Ising frustrated two-leg ladder, with J₁, J₂, J₃, J₄, J₅ and h

Each cell of an infinite frustrated two-leg ladder has spins a and b, each ±1. A prime marks a spin of the previous cell, and a double prime one of the cell before that. The energy is the sum over cells of w = J₁ab + J₂(aa′ + bb′) + J₃(ab′ + ba′) + J₄(aa″ + bb″) + J₅(aba′ + abb′ + aa′b′ + ba′b′) − h(a + b). Bound the least energy per cell, E₀, over all sequences, for (J₁, J₂, J₃, J₄, J₅, h) = (−1, 9, 5, 7, 3, 3), (1, 9, −1, 1, 6, 11) and (−1, 1, 6, 6, 2, 7).

Write a cell (a, b) as U = ++, X = +−, Y = −+ or D = −−. A sequence is a walk v → v′ on 16 states, the last two cells, and w(x) is the cost of appending x. For any function u, u(v′) − u(v) telescopes, so E₀ ≥ min [w + u(v′) − u(v)] over all steps. Any cycle's mean cost is an upper bound, and the best u reaches the minimum mean cycle.

For (−1, 9, 5, 7, 3, 3), no step is cheaper than appending U to DD, so E₀ ≥ −1 − 18 − 10 − 14 − 6 = −49. Howard's policy iteration chooses one step p from each state, at first the cheapest. It keeps the best cycle, reroutes the states that miss it, and solves u(v) = w − (cycle mean) + u(v′) along p. The next round takes the steps of least w + u(v′). The table gives each round's p, after rerouting, and its u.

v | w(U) | w(X) | w(Y) | w(D) | p₁ | u₁ | p₂ | u₂
UU | 47 | −5 | −5 | −37 | D | −22 | D | −20
UX | 1 | 9 | −7 | −3 | Y | 2 | D | 4
UY | 1 | −7 | 9 | −3 | X | 2 | D | 4
UD | −21 | 7 | 7 | 7 | U | 0 | D | 0
XU | 33 | 9 | −19 | −23 | D | −8 | D | −6
XX | −13 | 23 | −21 | 11 | Y | −12 | Y | −6
XY | −13 | 7 | −5 | 11 | U | −6 | U | −2
XD | −35 | 21 | −7 | 21 | U | −14 | U | −10
YU | 33 | −19 | 9 | −23 | D | −8 | D | −6
YX | −13 | −5 | 7 | 11 | U | −6 | U | −2
YY | −13 | −21 | 23 | 11 | X | −12 | X | −6
YD | −35 | −7 | 21 | 21 | U | −14 | U | −10
DU | 19 | −5 | −5 | −9 | D | 6 | D | 8
DX | −27 | 9 | −7 | 25 | U | −20 | U | −16
DY | −27 | −7 | 9 | 25 | U | −20 | U | −16
DD | −49 | 7 | 7 | 35 | U | −28 | U | −24

Gaps are relative to the full range of the energy per cell, from the minimum to the maximum mean cycle, 64.
Round 1: repeating (UD) gives E₀ ≤ −15. The worst step, UD → DD, gives E₀ ≥ 7 − 28 = −21, a gap of 9.4%.
Round 2: repeating (DUD) gives E₀ ≤ −17. Take u = u₂. Then no excess Δ = w + u(v′) − u(v) + 17 is negative:

v | u | Δ(U) | Δ(X) | Δ(Y) | Δ(D)
UU | −20 | 64 | 36 | 36 | 0
UX | 4 | 8 | 16 | 4 | 0
UY | 4 | 8 | 4 | 16 | 0
UD | 0 | 4 | 8 | 8 | 0
XU | −6 | 36 | 36 | 8 | 0
XX | −6 | 4 | 40 | 0 | 24
XY | −2 | 0 | 24 | 8 | 20
XD | −10 | 0 | 32 | 4 | 24
YU | −6 | 36 | 8 | 36 | 0
YX | −2 | 0 | 8 | 24 | 20
YY | −6 | 4 | 0 | 40 | 24
YD | −10 | 0 | 4 | 32 | 24
DU | 8 | 8 | 8 | 8 | 0
DX | −16 | 0 | 36 | 24 | 48
DY | −16 | 0 | 24 | 36 | 48
DD | −24 | 0 | 32 | 32 | 52

Δ vanishes along DD → DU → UD → DD, which repeats (UDD), so E₀ = (3J₁ − 2J₂ − 2J₃ − 2J₄ − 4J₅ + 2h)/3 = −17. No other cycle ties. A cheapest fault, …(UDD) UDUDD (UDD)…, pays 4 on UD → DU. Now vary J₅ alone. As E₀ is concave, certificates at the crossings and limits (not shown) prove the whole table.

a ground state | E₀ | range
(U) | 35 + 4J₅ | J₅ ≤ −39/2
(UUD) | (4J₅ − 51)/3 | −39/2 ≤ J₅ ≤ 3/2
(UDD) | (−39 − 4J₅)/3 | 3/2 ≤ J₅ ≤ 15
(UXUY) | −3 − 2J₅ | 15 ≤ J₅ ≤ 25
(D) | 47 − 4J₅ | J₅ ≥ 25

For (1, 9, −1, 1, 6, 11), no step is cheaper than appending U to DD, so E₀ ≥ 1 − 18 + 2 − 2 − 22 = −39.

v | w(U) | w(X) | w(Y) | w(D) | p₁ | u₁
UU | 21 | −13 | −13 | 5 | X | 10
UX | −31 | 19 | −21 | 33 | U | 0
UY | −31 | −21 | 19 | 33 | U | 0
UD | −35 | 11 | 11 | 13 | U | −2
XU | 19 | −11 | −15 | 7 | Y | 8
XX | −33 | 21 | −23 | 35 | U | −2
XY | −33 | −19 | 17 | 35 | U | −2
XD | −37 | 13 | 9 | 15 | U | −4
YU | 19 | −15 | −11 | 7 | X | 8
YX | −33 | 17 | −19 | 35 | U | −2
YY | −33 | −23 | 21 | 35 | U | −2
YD | −37 | 9 | 13 | 15 | U | −4
DU | 17 | −13 | −13 | 9 | X | 10
DX | −35 | 19 | −21 | 37 | U | −4
DY | −35 | −21 | 19 | 37 | U | −4
DD | −39 | 11 | 11 | 17 | U | −6

Round 1: repeating (UYUX) gives E₀ ≤ −23. Take u = u₁. Then no excess Δ = w + u(v′) − u(v) + 23 is negative:

v | u | Δ(U) | Δ(X) | Δ(Y) | Δ(D)
UU | 10 | 44 | 0 | 0 | 16
UX | 0 | 0 | 40 | 0 | 52
UY | 0 | 0 | 0 | 40 | 52
UD | −2 | 0 | 32 | 32 | 32
XU | 8 | 44 | 4 | 0 | 20
XX | −2 | 0 | 44 | 0 | 56
XY | −2 | 0 | 4 | 40 | 56
XD | −4 | 0 | 36 | 32 | 36
YU | 8 | 44 | 0 | 4 | 20
YX | −2 | 0 | 40 | 4 | 56
YY | −2 | 0 | 0 | 44 | 56
YD | −4 | 0 | 32 | 36 | 36
DU | 10 | 40 | 0 | 0 | 20
DX | −4 | 0 | 44 | 4 | 60
DY | −4 | 0 | 4 | 44 | 60
DD | −6 | 0 | 36 | 36 | 40

Δ vanishes along XY → YU → UX → XY, which repeats (UXY), so E₀ = (2J₃ − J₁ − 2J₂ − 2J₄ − 4J₅ − 2h)/3 = −23. Other cycles, such as (UYX) and (UXUY), have no excess either. In all, 8 steps on 6 states lie on such cycles. The largest eigenvalue of their adjacency matrix is the root 1.3247 of x³ − x − 1, whose logarithm, 0.281, is the residual entropy per cell. Now vary h ≥ 0 alone.

a ground state | E₀ | range
(XY) | −19 | 0 ≤ h ≤ 5
(UXY) | (−47 − 2h)/3 | 5 ≤ h ≤ 11
(UXUY) | −12 − h | 11 ≤ h ≤ 55
(U) | 43 − 2h | h ≥ 55

For (−1, 1, 6, 6, 2, 7), no step is cheaper than appending U to DD, so E₀ ≥ −1 − 2 − 12 − 12 − 14 = −41.

v | w(U) | w(X) | w(Y) | w(D) | p₁ | u₁ | p₂ | u₂
UU | 19 | −3 | −3 | −13 | D | 10/3 | D | 10/3
UX | −7 | −9 | 11 | 5 | X | 0 | X | 0
UY | −7 | 11 | −9 | 5 | Y | 0 | Y | 0
UD | −17 | 5 | 5 | 7 | X | 2 | X | 2
XU | 7 | 9 | −15 | −1 | Y | −2/3 | Y | −2/3
XX | −19 | 3 | −1 | 17 | U | −16/3 | U | −16/3
XY | −19 | 23 | −21 | 17 | Y | −12 | Y | −12
XD | −29 | 17 | −7 | 19 | Y | −10 | Y | −10
YU | 7 | −15 | 9 | −1 | X | −2/3 | X | −2/3
YX | −19 | −21 | 23 | 17 | X | −12 | X | −12
YY | −19 | −1 | 3 | 17 | U | −16/3 | U | −16/3
YD | −29 | −7 | 17 | 19 | X | −10 | X | −10
DU | −5 | −3 | −3 | 11 | U | 38/3 | X | 34/3
DX | −31 | −9 | 11 | 29 | U | −52/3 | U | −52/3
DY | −31 | 11 | −9 | 29 | U | −52/3 | U | −52/3
DD | −41 | 5 | 5 | 31 | U | −14 | U | −46/3

Gaps are relative to the full range, 136/3.
Round 1: repeating (XUYYUX) gives E₀ ≤ −43/3. A worst step, DU → UX, gives E₀ ≥ −3 − 38/3 = −47/3, a gap of 2.9%.
Round 2: repeating (XUYYUX) gives E₀ ≤ −43/3. Take u = u₂. Then no excess Δ = w + u(v′) − u(v) + 43/3 is negative:

v | u | Δ(U) | Δ(X) | Δ(Y) | Δ(D)
UU | 10/3 | 100/3 | 8 | 8 | 0
UX | 0 | 20/3 | 0 | 40/3 | 28/3
UY | 0 | 20/3 | 40/3 | 0 | 28/3
UD | 2 | 20/3 | 0 | 0 | 4
XU | −2/3 | 76/3 | 24 | 0 | 16
XX | −16/3 | 0 | 52/3 | 20/3 | 80/3
XY | −12 | 20/3 | 112/3 | 0 | 100/3
XD | −10 | 20/3 | 24 | 0 | 28
YU | −2/3 | 76/3 | 0 | 24 | 16
YX | −12 | 20/3 | 0 | 112/3 | 100/3
YY | −16/3 | 0 | 20/3 | 52/3 | 80/3
YD | −10 | 20/3 | 0 | 24 | 28
DU | 34/3 | 4/3 | 0 | 0 | 16
DX | −52/3 | 0 | 52/3 | 92/3 | 152/3
DY | −52/3 | 0 | 92/3 | 52/3 | 152/3
DD | −46/3 | 0 | 52/3 | 52/3 | 136/3

Δ vanishes along YY → YU → UX → XX → XU → UY → YY, which repeats (UXXUYY), so E₀ = (2J₂ − J₁ − 2J₃ − 2J₄ − 4J₅ − 2h)/3 = −43/3. No other cycle ties. A cheapest fault, …(UXXUYY) UXUYY (UXXUYY)…, pays 20/3 on UX → XU. Now vary J₅ alone.

a ground state | E₀ | range
(U) | 11 + 4J₅ | J₅ ≤ −19/2
(UUD) | (4J₅ − 43)/3 | −19/2 ≤ J₅ ≤ 1
(UXXUYY) | (−35 − 4J₅)/3 | 1 ≤ J₅ ≤ 7
(UXUY) | −7 − 2J₅ | 7 ≤ J₅ ≤ 23
(D) | 39 − 4J₅ | J₅ ≥ 23